Sums of squares for the gap of a qutrit chain with a matrix-product ground state

On an infinite chain with the states |0⟩, |1⟩, |2⟩, Ω has amplitudes ⋯A(s₁)A(s₂)⋯, where
A(0) = [[0,1], [−1,3]]
A(1) = [[2,−2], [1,2]]
A(2) = [[1,1], [−2,1]]
In H = Σhᵢ, each h projects 2 adjacent sites on the kernel of their density matrix in Ω. Bound the bulk gap Δ.

All bounds are rounded outwards (lower ones down, upper ones up). The percentage width comes from the printed bounds, as does the factor after “at least”, which is rounded down.

The entries of A(s₁)A(s₂) give the 2-site states that occur in Ω:
(1,1): −|00⟩ + |01⟩ − 2|02⟩ + 2|10⟩ + 2|11⟩ + 6|12⟩ − |20⟩ + 3|21⟩ − |22⟩
(1,2): 3|00⟩ + 2|01⟩ + |02⟩ − 4|10⟩ − 8|11⟩ + 4|20⟩ + 2|22⟩
(2,1): −3|00⟩ + |01⟩ − 7|02⟩ − 2|10⟩ + 4|11⟩ − 3|12⟩ − |20⟩ − 3|21⟩ − 4|22⟩
(2,2): 8|00⟩ + 8|01⟩ + 2|02⟩ + 7|10⟩ + 2|11⟩ + 3|12⟩ + |20⟩ + 6|21⟩ − |22⟩
They span 4 of 9 dimensions. Products of length 2 span all 2×2 matrices and 3 sites have exactly 4 zero-energy states. So on any longer stretch those differ only by their end indices, and Ω is the infinite chain's only one. The range of h is the orthogonal complement, spanned by these vectors:
2|00⟩ − 3|01⟩ − |11⟩ + |21⟩ − 4|22⟩
3|01⟩ + 2|02⟩ − |10⟩ + 2|12⟩ − 3|20⟩ − 4|21⟩
3|00⟩ − |01⟩ − |02⟩ − |10⟩ + 3|11⟩ + 2|12⟩ + 2|20⟩ − 3|21⟩ + 3|22⟩
3|10⟩ + 2|12⟩ + 3|20⟩ − 5|21⟩
|01⟩ + 4|02⟩ − 5|10⟩ + 3|11⟩ + |12⟩ + |20⟩ + |21⟩ − 3|22⟩

The transfer map E(X) = ΣA(s)XA(s)ᵀ is [[5,−3,−3,6], [0,5,−5,0], [0,−5,5,0], [6,−3,−3,14]] on X₁₁,X₁₂,X₂₁,X₂₂. From x(x − 2)(x − 10)(x − 17) = 0 its top eigenvalue is λ = 17, with left eigenvector L = [[17,−9], [−9,34]] and right R = diag(1, 2). The next in modulus is 10, so the correlation length is 1.88.

One site has density matrix [[572,396,243], [396,618,61], [243,61,255]]/1445. A single mode Σₓe^(ikx)(Oₓ − ⟨O⟩)Ω is orthogonal to Ω, so Δ is at most its energy f/S, where f and S are the Fourier sums over all x of ⟨O₀†HOₓ⟩ and of the connected Cₓ = ⟨O₀†Oₓ⟩. Cₓ and S come from unrounded values:
O | ⟨O⟩ | C₀, C₁, C₂ | f | k | S | Δ ≤
|0⟩⟨0| | 0.396 | 0.239, 0.00870, 0.00635 | 0.255 − 0.0452 cos k | 0 | 0.271 | 0.775
|0⟩⟨1| | 0.274 | 0.353, 0.0806, 0.0352 | 0.34307 − 0.018266 cos k | 0 | 0.68238 | 0.476
|0⟩⟨2| | 0.168 | 0.148, −0.0160, 0.00516 | 0.1623 − 0.05317 cos k | 0 | 0.1437 | 0.760
|1⟩⟨0| | 0.274 | 0.321, 0.0806, 0.0352 | 0.2535 + 0.001805 cos k | 0 | 0.6505 | 0.393
|1⟩⟨1| | 0.428 | 0.245, −0.0408, −0.00455 | 0.308 − 0.0947 cos k | π/2 | 0.254 | 1.22
|1⟩⟨2| | 61/1445 | 0.175, 0.0829, 0.0413 | 0.145 + 0.0431 cos k | 0 | 0.541 | 0.348
|2⟩⟨0| | 0.168 | 0.368, −0.0160, 0.00516 | 0.452 − 0.134 cos k | 0 | 0.363 | 0.877
|2⟩⟨1| | 61/1445 | 0.426, 0.0829, 0.0413 | 0.4647 − 0.0005467 cos k | 0 | 0.7921 | 0.586
|2⟩⟨2| | 3/17 | 42/289, 0, 0 | 0.193 − 0.0329 cos k | 0 | 42/289 | 1.11
Optimizing a plane wave of one tensor B that replaces the A's on 1, 2, 3, 4, 5 sites (8, 24, 72, 216, 648 parameters, 3 s) gives Δ ≤ 0.06685, 0.06657, 0.06656, 0.06656, 0.06656 at k = 0.

Lower bounds. Let εₘ be the least nonzero level of m consecutive terms with open ends. Terms more than 1 apart commute, so their products are ≥ 0, and ‖h‖ ≤ 1. Squaring the block and adding its translates, as Knabe did, then gives Δ ≥ (mεₘ − 1)/(m − 1), which no length below makes positive. More flexibly, a semidefinite program makes Σᵢⱼhᵢhⱼ/(m − |i − j|) − γΣhᵢ/m + Y⊗1 − 1⊗Y ≥ 0 on the block, where Y acts on the excited states of m − 1 terms, within each class of strings that they connect. Over all translates Y cancels and only distant products are missing, so H² ≥ γH and Δ ≥ γ.
m | largest matrix | εₘ ≥ | unknowns in Y | γ | seconds
2 | 27 | 0.3553 | 15 | 0.0395 | 0.02
3 | 81 | 0.2311 | 276 | 0.0655 | 0.2
4 | 243 | 0.1708 | 3003 | 0.06631 | 9

What mattered at m = 3. Each version of that inequality is limited by a worst block state (uncertified), whose products at distance 0, 1, … add up to about the best γ, in units of its energy. With Y = 0 it has 25, 50, 25% of its energy on successive terms, whereas Y forces equal shares.
version | products by distance | γ
Y = 0 | 1.000, −1.154, 0.002 | none
no products beyond distance 1 | 1.0000, −0.9417 | 0.0583
full | 1.0000, −0.9369, 0.0025 | 0.0655

So 0.06631 ≤ Δ ≤ 0.06656, a width of 0.38% of the upper bound. The level ε₄ exceeds Δ by a factor of at least 2.5. A ring of 9 sites has gap 0.0665 (uncertified).